Frustrating spins 1/2 on a vertex-sharing pair of tetrahedra

All 7 sites have spin s = 1/2. H = Σ J Sᵢ·Sⱼ over 12 bonds:
J = 2 on 4–5, 4–6
J = 1 on 1–4, 2–4, 3–4, 5–7, 6–7
J = x on 1–2, 1–3, 2–3, 4–7, 5–6
As x rises from 0, bound the first point x* at which the ground state's total spin changes.

Bounds are rounded outwards (lower ones down, upper ones up), and the intercepts and slopes of the states' lines are rounded up. Percentages come from the printed bounds.

Write H = A + xB. For x ≤ 0, Lieb–Mattis applies to the sublattices {1,2,3,5,6} and {4,7}, of spins 5×1/2 = 5/2 and 2×1/2 = 1, so S = 3/2. Let E be the lowest energy with S = 3/2, and F that of the other 3 sectors. Certified diagonalization (<0.1 s) gives, at x = 0:
S | multiplets | energy ≥ | slope ⟨B⟩ ≤
1/2 | 14 | −3.101 | −0.252
3/2 | 14 | −3.425 | 1.241
5/2 | 6 | −2.165 | 0.948
7/2 | 1 | 2.249 | 1.251

Split B into solvable pieces, with S(…) summing spins:
  0.5 S(1,2,3)² ≥ 0.5×(1/2)×(3/2) = 0.375
  S₄·S₇ ≥ −(1/2)×(1/2 + 1) = −0.75
  S₅·S₆ ≥ −(1/2)×(1/2 + 1) = −0.75
Subtract the squares' s(s+1) terms, 1.5×0.75 = 1.125. So B ≥ 0.375 − 0.75 − 0.75 − 1.125 = −2.25. By Weyl, F ≥ −3.101 − 2.25x while E's state at x = 0 gives E ≤ −3.424 + 1.241x, so x* ≥ 0.323/3.491 ≥ 0.0925.

E and F are concave, so they lie above their chords and below their states' lines ⟨A⟩ + x⟨B⟩. The spin holds while one of E's lines is under F's chords, and has changed once one of F's lines is under E's chords. A coarse scan first finds the spin changed at x = 0.5, so start there.
x = 0.5: E ≥ −2.806 with line −3.423 + 1.237x, and F ≥ −3.228 (S = 1/2) with line −3.1 − 0.253x.
  −3.424 + 1.241x minus F's chord is −0.323 at 0 and 0.4245 at 0.5, so x* ≥ 0.5×0.323/0.7475 ≥ 0.2160.
  −3.1 − 0.253x minus E's chord is 0.325 at 0 and −0.4205 at 0.5, so x* ≤ 0.5×0.325/0.7455 ≤ 0.2180.
x = 0.217: E ≥ −3.1554 with line −3.4241 + 1.2391x, and F ≥ −3.1557 (S = 1/2) with line −3.1007 − 0.2529x.
  −3.4241 + 1.2391x minus F's chord is −0.3231 at 0 and 0.0004847 at 0.217, so x* ≥ 0.217×0.3231/0.3235847 ≥ 0.2166.
  −3.1007 − 0.2529x minus E's chord is 0.3243 at 0 and −0.0001793 at 0.217, so x* ≤ 0.217×0.3243/0.3244793 ≤ 0.2169.

So 0.2166 ≤ x* ≤ 0.2169. The width is 0.14% of the lower end, and Weyl's bound reached 43% of that end. To first order in x, S = 1/2 would cross at (−3.101 + 3.425)/(1.241 + 0.252) ≈ 0.217. Classical spins start to cant near 0.333. Further diagonalization finds a ground state with S = 1/2 at x = 0.218, 0.5, 1, 1.5, 2, 3, 5 and 10.